Gap of a frustration-free condensate with 4 modes

N bosons with annihilators a, b, c, d have the Hamiltonian H/N, where H = B₁†B₁ + B₂†B₂ + B₃†B₃ + B₄†B₄ + 2B₅†B₅ and
B₁ = ac − ad
B₂ = ac − b²
B₃ = ad − b²
B₄ = bc − bd
B₅ = c² − cd
Bound the least nonzero level Δ as N → ∞.

All bounds are rounded outwards (lower ones down, upper ones up). The percentage width comes from the printed bounds.

H is a sum of positive terms hᵢⱼ, one for each pair of particles. On monomials in the creation operators it acts by differentiation, and is an integer matrix. It conserves n(b) + 2n(c) + 2n(d). Two particles: H = [[2,−1,−2], [−1,2,−2], [−1,−1,4]] on ac,ad,b²; H = [[1,−1], [−1,1]] on bc,bd; H = [[4,−2], [−4,2]] on c²,cd; and H = 0 on any other pair. So a pair term has norm 6.

Upper bounds. A condensate φ on which every B vanishes has zero energy. Move one boson to an eigenvector of the weighted sum of ∇B∇Bᵀ/|φ|². That state is an eigenstate of H/N up to an error of order 1/√N, so each nonzero eigenvalue x is at least Δ. A search for condensates with low x gave these examples. By amplitudes a:b:c:d,
1:0:0:0 has [[0,0,0,0], [0,0,0,0], [0,0,2,−1], [0,0,−1,2]], x²(x − 1)(x − 3) = 0, so Δ ≤ 1.
0:0:0:1 has [[2,0,0,0], [0,1,0,0], [0,0,2,0], [0,0,0,0]], x(x − 1)(x − 2)² = 0, so Δ ≤ 1.
0:0:1:1 has [[1,0,0,0], [0,0,0,0], [0,0,1,−1], [0,0,−1,1]], x²(x − 1)(x − 2) = 0, so Δ ≤ 1.
1:6:36:36 has [[2592,−864,36,36], [−864,288,−12,−12], [36,−12,2630,−2629], [36,−12,−2629,2630]]/2629, x²(2629x − 2881)(2629x − 5259) = 0, so Δ ≤ 1.096.
1:1:1:1 has [[2,−4,1,1], [−4,8,−2,−2], [1,−2,5,−4], [1,−2,−4,5]]/4, x²(4x − 9)(4x − 11) = 0, so Δ ≤ 9/4.
1:2:4:4 has [[32,−32,4,4], [−32,32,−4,−4], [4,−4,38,−37], [4,−4,−37,38]]/37, x²(37x − 65)(37x − 75) = 0, so Δ ≤ 65/37.

Lower bounds. H² sums products of pair terms that coincide (≥ 0), share one particle (T) or are disjoint (R ≥ 0). If T + tR ≥ κH for n particles and some fixed t, averaging over the n-subsets of N particles gives T + tR(n − 3)/(N − 3) ≥ κH(N − 2)/(n − 2). For large N the left side is at most H², so Δ ≥ κ/(n − 2). For n = 3, κ is the least generalized eigenvalue away from the zero mode. On the classes of connected states on which H acts:
a²c,a²d,ab²: H = [[4,−2,−2], [−2,4,−2], [−2,−2,4]], T = [[10,−8,−2], [−8,10,−2], [−2,−2,4]], (κ − 1)(κ − 3) = 0, κ = 1
abc,abd,b³: H = [[3,−2,−6], [−2,3,−6], [−1,−1,12]], T = [[10,−2,−48], [−2,10,−48], [−8,−8,96]], (5κ − 12)(κ − 8) = 0, κ = 12/5
ac²,acd,ad²,b²c,b²d: H = [[8,−3,0,−2,0], [−6,6,−2,−2,−2], [0,−1,4,0,−2], [−2,−1,0,6,−2], [0,−1,−2,−2,6]], T = [[48,−26,6,−12,10], [−52,34,−12,2,−6], [6,−6,8,6,−8], [−12,1,6,22,−18], [10,−3,−8,−18,22]], (κ − 1)(47κ³ − 601κ² + 2061κ − 1219) = 0, κ = 0.7431
bc²,bcd,bd²: H = [[6,−3,0], [−6,4,−2], [0,−1,2]], T = [[26,−16,6], [−32,20,−8], [6,−4,2]], 3κ² − 16κ + 4 = 0, κ = (8 − 2√13)/3
c³,c²d,cd²: H = [[12,−4,0], [−12,8,−4], [0,−4,4]], T = [[120,−56,16], [−168,80,−24], [48,−24,8]], κ² − 12κ + 4 = 0, κ = 6 − 4√2
So Δ ≥ 0.262.
For n = 4, t = 1, κ is the least generalized eigenvalue away from the zero mode. On the worst classes of connected states on which H acts:
a³c,a³d,a²b²: H = [[6,−3,−2], [−3,6,−2], [−3,−3,4]], T + R = [[30,−24,−4], [−24,30,−4], [−6,−6,8]], (κ − 2)(κ − 6) = 0, κ = 2
a²c²,a²cd,a²d²,ab²c,ab²d,b⁴: H = [[12,−4,0,−2,0,0], [−8,10,−4,−2,−2,0], [0,−2,8,0,−2,0], [−4,−2,0,8,−3,−12], [0,−2,−4,−3,8,−12], [0,0,0,−1,−1,24]], T + R = [[132,−68,16,−22,14,24], [−136,108,−56,−4,−12,48], [16,−28,52,10,−18,24], [−44,−4,20,66,−26,−288], [28,−12,−36,−26,66,−288], [4,4,4,−24,−24,480]], (κ² − 23κ + 56)(193κ³ − 5085κ² + 40554κ − 93784) = 0, κ = (23 − √305)/2
ac³,ac²d,acd²,ad³,b²c²,b²cd,b²d²: H = [[18,−5,0,0,−2,0,0], [−15,14,−6,0,−2,−2,0], [0,−6,10,−3,0,−2,−2], [0,0,−1,6,0,0,−2], [−3,−1,0,0,12,−4,0], [0,−2,−2,0,−8,10,−4], [0,0,−1,−3,0,−2,8]], T + R = [[312,−132,30,0,−40,18,0], [−396,244,−112,18,4,−18,20], [90,−112,100,−36,28,−14,−12], [0,6,−12,24,0,6,−16], [−60,2,14,0,132,−70,16], [54,−18,−14,18,−140,108,−60], [0,10,−6,−24,16,−30,52]], κ = 1.541
bc³,bc²d,bcd²,bd³: H = [[15,−5,0,0], [−15,11,−6,0], [0,−6,7,−3], [0,0,−1,3]], T + R = [[222,−104,30,0], [−312,178,−80,18], [90,−80,58,−24], [0,6,−8,6]], 15κ³ − 362κ² + 1752κ − 1024 = 0, κ = 0.6763
c⁴,c³d,c²d²,cd³: H = [[24,−6,0,0], [−24,18,−8,0], [0,−12,12,−6], [0,0,−4,6]], T + R = [[576,−216,48,0], [−864,456,−192,48], [288,−288,192,−72], [0,48,−48,24]], (κ − 12)(κ² − 30κ + 24) = 0, κ = 15 − √201
So Δ ≥ 0.338.

Lower bounds on Δ as n grows. Knabe's version uses only the n-particle gap ε and the pair term's norm, and the other columns are κ/(n − 2):
n | largest matrix | gap ε of H ≥ | Knabe (ε − 6)/(n − 2) | t = 0 | t = 1 | t = 100 | seconds
3 | 5 | 2.535 | none | 0.262 | 0.262 | 0.262 | 0.04
4 | 7 | 3.151 | none | 0.279 | 0.338 | 0.585 | 0.06
5 | 9 | 3.843 | none | 0.293 | 0.408 | 0.782 | 0.08
7 | 15 | 5.44 | none | 0.314 | 0.536 | 0.947 | 0.1
10 | 26 | 8.233 | 0.279 | 0.335 | 0.693 | 0.9922 | 0.2
15 | 51 | 13.3 | 0.561 | 0.343 | 0.844 | 0.9979 | 0.4
25 | 126 | 23.41 | 0.756 | 0.343 | 0.926 | 0.9989 | 2

So 0.9989 ≤ Δ ≤ 1, a width of 0.11% of the upper bound. A worst state (uncertified) at n = 25, t = 100 has mean composition ≈0:4:≈0:96%, against 0:0:0:100% for the nearest tied best condensate above.